Two-electron density-matrix bounds for H₂CNPH₂ with its H1–C–N–P dihedral at 55°, (6e, 6o)

The model geometry is C1, with these bond lengths in Å: C–N 1.26; P–N 1.72; C–H1 1.10; C–H2 1.10; P–H3 1.42; P–H4 1.44. Angles: P–N–C 124°, H1–C–N 125°, H2–C–N 119°, H3–P–N 97°, H4–P–N 102°. Dihedrals: P–N–C–H1 −6°, H2–C–N–P 175°, H3–P–N–C 128°, H4–P–N–C 32°. From there the two halves turn rigidly about C–N, until the dihedral H1–C–N–P is 55°. H is the Coulomb Hamiltonian of 6 electrons in the 6 natural orbitals of a singlet CASSCF/cc-pVDZ solution, with 13 inner orbitals kept full. This finite model is defined by its integrals in double precision, and its lower bounds say nothing about the continuum.

Orbitals (main atomic weights):
1: σ(C–N); N 2p 45%, C 2s 21%, C 2p 18%
2: σ(C–H2); C 2p 48%, H2 1s 37%
3: π(C–N); N 2p 54%, C 2p 41%
4: π*(C–N); C 2p 57%, N 2p 39%
5: σ*(C–H2); H2 1s 42%, C 2s 33%
6: σ*(C–N); C 2p 43%, N 2p 22%, N 2s 14%

The determinant Φ with occupations |222000⟩ lies at −435.3037 hartree. E is H's lowest singlet eigenvalue, in millihartree (mEh) from there, and −E will be called the correlation energy. How closely does each positivity condition bound E, and what does it forbid?

Energy bounds are rounded outwards (lower ones down, upper ones up). The gaps and percentages that follow come from the printed numbers, and are rounded down where marked ≥.

⟨H⟩ is linear in the one- and two-electron density matrices (the moments), so its minimum under conditions that every state obeys is a lower bound, here certified in interval arithmetic. The minimizing moments are called the optimum. With annihilators a, occupations n = a†a and their total N, ⟨B†B⟩ ≥ 0 for any linear combination B of monomials aa (D), a†a† (Q) or a†a (G). For aaa (T1) or a†aa (T2), the three-electron terms cancel in ⟨B†B + BB†⟩ ≥ 0. The moments are spin-invariant, and obey the sum rules ⟨X(N − 6)⟩ = ⟨XS_z⟩ = 0 for X = 1 or a†a. So the 6 electrons form 6 singlet and 9 triplet pairs, as do the 6 holes. The 372 distinct moments fill blocks of these sizes.
operators | size
D, Q, spin 0 | 21
D, Q, spin 1 | 15
G, spin 0 | 36
G, spin 1 | 36
T1, spin 1/2 | 70
T1, spin 3/2 | 20
T2, spin 1/2 | 216
T2, spin 3/2 | 90

H couples Φ by V = 161 mEh to a function with occupations |220200⟩ that lies Δ = 700 above it, so those two alone reach about Δ/2 − √(V² + Δ²/4) = −35. Full CI (175 singlet functions) gives a state Ψ with the leading weights |222000⟩ 0.941, |220200⟩ 0.034, |121101⟩ 0.0046, |202020⟩ 0.0040, |121110⟩ 0.0032, |211101⟩ 0.0027 and occupations 1.983, 1.979, 1.918, 0.082, 0.020, 0.017. Ψ proves E ≤ −85.0963 and is numerically exact, so a lower bound's gap to that is its own slack. Among cheaper upper bounds, CISD (55 functions) gives −82.0, CISDT (120 functions) gives −82.3 and CISDTQ (165 functions) gives −85.067.

In the ladder, Pauli caps each spin orbital at one electron. An eigenvalue is the least value of a condition's mean square over B with coefficients of norm 1, and the last column has those below −10⁻⁵ of the next two conditions, at each optimum.
conditions | E ≥ | gap | gap over −E | seconds | eigenvalues
D | −2426 | 2340.9037 | 2751% | 0.04 | Q −2.0, G −6.0
D+Pauli | −1507 | 1421.9037 | 1671% | 0.04 | Q −1.0, G −3.3
DQ | −286 | 200.9037 | 236% | 0.05 | G −0.67, T1 −0.13
DG | −92.67 | 7.5737 | 8.9% | 0.09 | Q −0.024, T1 −0.022
DQG | −90.58 | 5.4837 | 6.4% | 0.1 | T1 −0.0039, T2 −0.0058
DQG+T1 | −86.142 | 1.0457 | 1.2% | 0.4 | T2 −0.00085
DQG+T2 | −85.2349 | 0.1386 | 0.16% | 1.0 | –
DQG+T1+T2 | −85.2342 | 0.1379 | 0.16% | 1.3 | –

D alone lets orbital 2 [σ(C–H2)] hold 2.96 electrons, and Pauli closes 39% of the D gap.

The D+Pauli optimum violates Q, for example on orbitals 1 [σ(C–N)] and 2 [σ(C–H2)]. Take B₁ = a†₁↑a†₁↓ and B₂ = a†₂↑a†₂↓.
rounded mean of | Ψ | D+Pauli
B₁†B₁ = (1−n₁↑)(1−n₁↓) = 1 − n₁↑ − n₁↓ + n₁↑n₁↓ | 0.003 | 0.096
B₂†B₂ = (1−n₂↑)(1−n₂↓) = 1 − n₂↑ − n₂↓ + n₂↑n₂↓ | 0.007 | 0.087
B₁†B₂ = a₁↓a₁↑a†₂↑a†₂↓ = a†₂↑a†₂↓a₁↓a₁↑ | 0.002 | −1.020
In the last column the cross term's size exceeds the Cauchy–Schwarz limit √(0.096×0.087) = 0.091. For B = B₁ + B₂, ⟨B†B⟩ = 0.096 + 0.087 − 2×1.020 = −1.857, against 0.014 in Ψ. In all, Q closes 86% of the D+Pauli gap. Imposing this 2×2 block alone gives E ≥ −1321, or 15% of the gain from Q. All of Q on these 2 orbitals gives E ≥ −968, or 44% of that gain.

The DQ optimum violates G, for example on orbitals 1 [σ(C–N)], 3 [π(C–N)], 4 [π*(C–N)] and 5 [σ*(C–H2)]. Take B₁ = a†₄↑a₃↑, B₂ = a†₃↓a₄↓ and B₃ = a†₁↑a₅↑.
rounded mean of | Ψ | DQ
B₁†B₁ = n₃↑(1−n₄↑) = n₃↑ − n₃↑n₄↑ | 0.958 | 0.950
B₂†B₂ = (1−n₃↓)n₄↓ = n₄↓ − n₃↓n₄↓ | 0.040 | 0.050
B₃†B₃ = (1−n₁↑)n₅↑ = n₅↑ − n₁↑n₅↑ | 0.003 | 0.050
B₁†B₂ = a†₃↑a₄↑a†₃↓a₄↓ = a†₃↑a†₃↓a₄↓a₄↑ | −0.183 | −0.238
B₁†B₃ = a†₃↑a₄↑a†₁↑a₅↑ = −a†₁↑a†₃↑a₅↑a₄↑ | 0.013 | 0.177
B₂†B₃ = a†₄↓a₃↓a†₁↑a₅↑ = −a†₁↑a†₄↓a₅↑a₃↓ | −0.004 | 0.000
For B = B₁ + 3B₂ − 2B₃, the last column gives ⟨B†B⟩ = 0.950 + 9×0.050 + 4×0.050 − 6×0.238 − 4×0.177 − 12×0.000 = −0.536, against 0.228 in Ψ. In all, G closes 97% of the DQ gap. Imposing this 3×3 block alone gives E ≥ −275.0, or 5.6% of the gain from G. All of G on these 4 orbitals gives E ≥ −246.4, or 20% of that gain.

The DG optimum violates Q, for example on orbitals 2 [σ(C–H2)], 3 [π(C–N)] and 4 [π*(C–N)]. Take B₁ = a†₄↑a†₄↓, B₂ = a†₃↑a†₃↓ and B₃ = a†₂↑a†₂↓.
rounded mean of | Ψ | DG
B₁†B₁ = (1−n₄↑)(1−n₄↓) = 1 − n₄↑ − n₄↓ + n₄↑n₄↓ | 0.953 | 0.952
B₂†B₂ = (1−n₃↑)(1−n₃↓) = 1 − n₃↑ − n₃↓ + n₃↑n₃↓ | 0.035 | 0.043
B₃†B₃ = (1−n₂↑)(1−n₂↓) = 1 − n₂↑ − n₂↓ + n₂↑n₂↓ | 0.007 | 0.007
B₁†B₂ = a₄↓a₄↑a†₃↑a†₃↓ = a†₃↑a†₃↓a₄↓a₄↑ | −0.183 | −0.193
B₁†B₃ = a₄↓a₄↑a†₂↑a†₂↓ = a†₂↑a†₂↓a₄↓a₄↑ | −0.011 | −0.044
B₂†B₃ = a₃↓a₃↑a†₂↑a†₂↓ = a†₂↑a†₂↓a₃↓a₃↑ | 0.002 | −0.007
For B = B₁ + 3B₂ + 3B₃, the last column gives ⟨B†B⟩ = 0.952 + 9×0.043 + 9×0.007 − 6×0.193 − 6×0.044 − 18×0.007 = −0.146, against 0.203 in Ψ. In all, Q closes 28% of the DG gap. Imposing this 3×3 block alone gives E ≥ −92.34, or 16% of the gain from Q. All of Q on these 3 orbitals gives E ≥ −92.33, or 16% of that gain.

The DQG optimum violates T1, for example on orbitals 2 [σ(C–H2)], 5 [σ*(C–H2)] and 6 [σ*(C–N)]. Take B₁ = a₆↓a₆↑a₂↑ and B₂ = a₆↑a₅↓a₂↑ (braces are anticommutators).
rounded mean of | Ψ | DQG
{B₁†, B₁} = n₂↑n₆↑n₆↓ + (1−n₂↑)(1−n₆↑)(1−n₆↓) = 1 − n₂↑ − n₆↑ − n₆↓ + n₂↑n₆↑ + n₂↑n₆↓ + n₆↑n₆↓ | 0.0069 | 0.0059
{B₂†, B₂} = n₂↑n₅↓n₆↑ + (1−n₂↑)(1−n₅↓)(1−n₆↑) | 0.0020 | 0.0010
{B₁†, B₂} = −[n₂↑n₆↑ − (1−n₂↑)(1−n₆↑)]a†₆↓a₅↓ = (1 − n₂↑ − n₆↑)a†₆↓a₅↓ | −0.0032 | −0.0035
In the last column the cross term's size exceeds the Cauchy–Schwarz limit √(0.0059×0.0010) = 0.0024. For B = B₁ + 2B₂, ⟨B†B + BB†⟩ = 0.0059 + 4×0.0010 − 4×0.0035 = −0.0041, against 0.0021 in Ψ. In all, T1 closes 81% of the DQG gap. Imposing this 2×2 block alone gives E ≥ −90.53, or 1.1% of the gain from T1. All of T1 on these 3 orbitals gives E ≥ −90.50, or 1.8% of that gain.

The DQG optimum violates T2, for example on orbitals 3 [π(C–N)], 4 [π*(C–N)] and 5 [σ*(C–H2)]. Take B₁ = a†₃↓a₅↑a₄↑, B₂ = a†₄↓a₅↑a₃↑ and B₃ = a†₅↓a₄↑a₃↑.
rounded mean of | Ψ | DQG
{B₁†, B₁} = (1−n₃↓)n₄↑n₅↑ + n₃↓(1−n₄↑)(1−n₅↑) = n₃↓ − n₃↓n₄↑ − n₃↓n₅↑ + n₄↑n₅↑ | 0.9460 | 0.9462
{B₂†, B₂} = n₃↑(1−n₄↓)n₅↑ + (1−n₃↑)n₄↓(1−n₅↑) | 0.0427 | 0.0436
{B₃†, B₃} = n₃↑n₄↑(1−n₅↓) + (1−n₃↑)(1−n₄↑)n₅↓ | 0.0009 | −0.0003
{B₁†, B₂} = −[n₅↑ + (1−n₅↑)]a†₄↑a†₄↓a₃↓a₃↑ = −a†₄↑a†₄↓a₃↓a₃↑ | 0.1827 | 0.1909
{B₁†, B₃} = [n₄↑ + (1−n₄↑)]a†₅↑a†₅↓a₃↓a₃↑ = a†₅↑a†₅↓a₃↓a₃↑ | −0.0085 | 0.0080
{B₂†, B₃} = −[n₃↑ + (1−n₃↑)]a†₅↑a†₅↓a₄↓a₄↑ = −a†₅↑a†₅↓a₄↓a₄↑ | −0.0028 | −0.0011
The last column's −0.0003 for B₃ is already impossible, and the cross terms make it worse. For B = B₁ − 4B₂ − 9B₃, ⟨B†B + BB†⟩ = 0.9462 + 16×0.0436 − 81×0.0003 − 8×0.1909 − 18×0.0080 − 72×0.0011 = −0.1309, against 0.1919 in Ψ. In all, T2 closes 97% of the DQG gap. Imposing this 3×3 block alone gives E ≥ −90.53, or 0.9% of the gain from T2. All of T2 on these 3 orbitals gives E ≥ −90.51, or 1.3% of that gain.

T2 closes 87% of the DQG+T1 gap. Its eigenvalue −0.00085 at that optimum belongs to B = 0.49 a†₃↓a₄↓a₃↑ + 0.34 n₄↑a₃↑ + 0.29 a†₄↓a₄↑a₃↓ − 0.27 n₄↓a₄↑ − 0.27 n₃↑a₄↑ + …

The optima's moments, here and above, are uncertified. In this selection, n with no arrow counts both spins, and S is an orbital's spin.
rounded mean of | Ψ | DQG+T1+T2 | DQG+T1 | DQG | DQ
n₁ | 1.983 | 1.983 | 1.983 | 1.980 | 1.900
n₂ | 1.979 | 1.979 | 1.978 | 1.978 | 1.900
n₃ | 1.918 | 1.918 | 1.917 | 1.910 | 1.899
n₄ | 0.082 | 0.082 | 0.084 | 0.091 | 0.101
n₅ | 0.020 | 0.020 | 0.021 | 0.022 | 0.100
n₆ | 0.017 | 0.017 | 0.018 | 0.019 | 0.100
a†₄↑a†₄↓a₃↓a₃↑ | −0.183 | −0.183 | −0.184 | −0.191 | −0.238
a†₅↑a†₅↓a₂↓a₂↑ | −0.064 | −0.065 | −0.065 | −0.070 | −0.099
a†₆↑a†₆↓a₁↓a₁↑ | −0.034 | −0.035 | −0.034 | −0.039 | −0.064
S₃·S₄ | −0.006 | −0.006 | −0.006 | −0.004 | −0.001

So −85.2342 ≤ E ≤ −85.0963. CISD provably holds at least 82.0/90.58 ≥ 90.5% of the correlation energy by DQG, and 82.0/85.2342 ≥ 96.2% by DQG+T1+T2.